Diffusion coefficient of an exclusion process whose hops depend on four neighbours

Each site of an infinite chain is empty (0) or holds a particle (1). Strings of adjacent sites change at these rates:
001001 ⇌ 000101: 1 both ways
001010 ⇌ 000110: 1 both ways
001011 ⇌ 000111: 5 both ways
011000 ⇌ 010100: 1 both ways
011001 ⇌ 010101: 2 both ways
011010 ⇌ 010110: 2 both ways
011011 ⇌ 010111: 1 both ways
101000 ⇌ 100100: 1 both ways
101001 ⇌ 100101: 2 both ways
101010 ⇌ 100110: 2 both ways
101011 ⇌ 100111: 1 both ways
111000 ⇌ 110100: 5 both ways
111001 ⇌ 110101: 1 both ways
111010 ⇌ 110110: 1 both ways
111011 ⇌ 110111: 3 both ways
In equilibrium the sites are independent, and 0, 1 have probabilities 3/4, 1/4. Particles are conserved, so there is no gap: if nothing else is conserved, hydrodynamics predicts that a wave of small wave number k relaxes at the rate Dk². Bound the Green–Kubo coefficient D.

Bounds are rounded outwards (lower ones down, upper ones up). Percentages come from the printed bounds, and the one after “at least” is rounded down.

The density is 1/4, and the particle number's variance per site is χ = 3/16. By the Varadhan–Spohn formula, Dχ is the infimum of ΣPc(d + δG)². The sum is over the forward moves, of probability P, rate c and particle displacement d, and δG is the change in any weighted count G of local patterns. G = 0 gives Dχ ≤ (81/4096) + (81/4096) + (27/4096)(5) + (81/4096) + (27/4096)(2) + (27/4096)(2) + (9/4096) + (81/4096) + (27/4096)(2) + (27/4096)(2) + (9/4096) + (27/4096)(5) + (9/4096) + (9/4096) + (3/4096)(3) = 855/4096, so D ≤ 285/256.

Upper bounds. Let N count a pattern, with * for any site. Scaling one count optimally removes b²/A, where b = ΣPc·d·δG and A = ΣPc·δG². For G = N(1*11) − N(11*1), the flux Pc, in units of 1/16384, splits by (d, δG) as (1, −1): 1377, (1, 0): 1449, (1, 1): 459, (1, 2): 135. The distinct gains from a pattern of up to 5 sites that contains no 0, alone or less its mirror image:
G | b | A | D ≤
N(1*11) | −81/4096 | 0.06674 | 1.083
N(1**11) | −729/65536 | 0.06358 | 1.103
N(1*111) | −81/8192 | 0.02211 | 1.090
N(1*11) − N(11*1) | −81/2048 | 297/2048 | 1.056
N(1**11) − N(11**1) | −729/32768 | 0.08595 | 1.083
N(1*111) − N(111*1) | −81/4096 | 0.04300 | 1.065
Together, N(1*11) − N(11*1) and N(1**11) − N(11**1) have A = [[297/2048,−27/8192], [−27/8192,45063/524288]] and b = (−81/2048, −729/32768). The weights −A⁻¹b = (0.279, 0.270) remove b·A⁻¹b, and give D ≤ 1.023.

Lower bounds. Take other reversible rates a, of either sign, on the same moves, such that forward minus backward rates in a window equal h(window less its last site) − h(window less its first). Then ΣPa·δG = 0 for every G, and Cauchy–Schwarz gives Dχ ≥ (ΣPad)²/Σ(Pa²/c).
With each rule padded to 6 sites, take a = 6 for 001001→000101, 7 for 001010→000110, 9 for 001011→000111, 7 for 011000→010100, 13 for 011001→010101, 10 for 011010→010110, 12 for 011011→010111, 6 for 101000→100100, 12 for 101001→100101, 13 for 101010→100110, 15 for 101011→100111, 9 for 111000→110100, 15 for 111001→110101, 12 for 111010→110110, 14 for 111011→110111. Then h = 6[**1*1] + 7[**11*] − 4[**111] − 6[*1**1] − [*1*1*] + 4[*1*11] + 7[*11**] − 4[*111*] − 6[1**1*] + 6[1*1**] + 4[11*1*] − 4[111**], where brackets test a pattern. So Dχ ≥ (69/64)²/(146699/20480), and D ≥ 0.8654.

Optimizing over all patterns, or all such rates, within a window:
sites | independent choices of a | D ≥ | D ≤ | seconds
2 | – | – | 1.114 | <0.01
3 | – | – | 1.114 | <0.01
4 | – | – | 1.056 | <0.01
5 | – | – | 1.023 | 0.01
6 | 3 | 0.8657 | 0.9707 | 0.04
7 | – | – | 0.9649 | 0.2
8 | 8 | 0.8800 | 0.9632 | 0.7
10 | 27 | 0.9077 | – | 1

So 0.9077 ≤ D ≤ 0.9632, a width of 5.8% of the upper bound. The uncorrelated estimate G = 0 is too high by at least 15%. With the same rates at other densities (a on 8 sites, G on 7):
density | bound from G = 0 | D ≥ | D ≤
1/28 | 0.1497 | 0.1460 | 0.1471
1/10 | 0.4413 | 0.4037 | 0.4171
1/2 | 1.813 | 1.276 | 1.497
3/4 | 2.051 | 1.629 | 1.856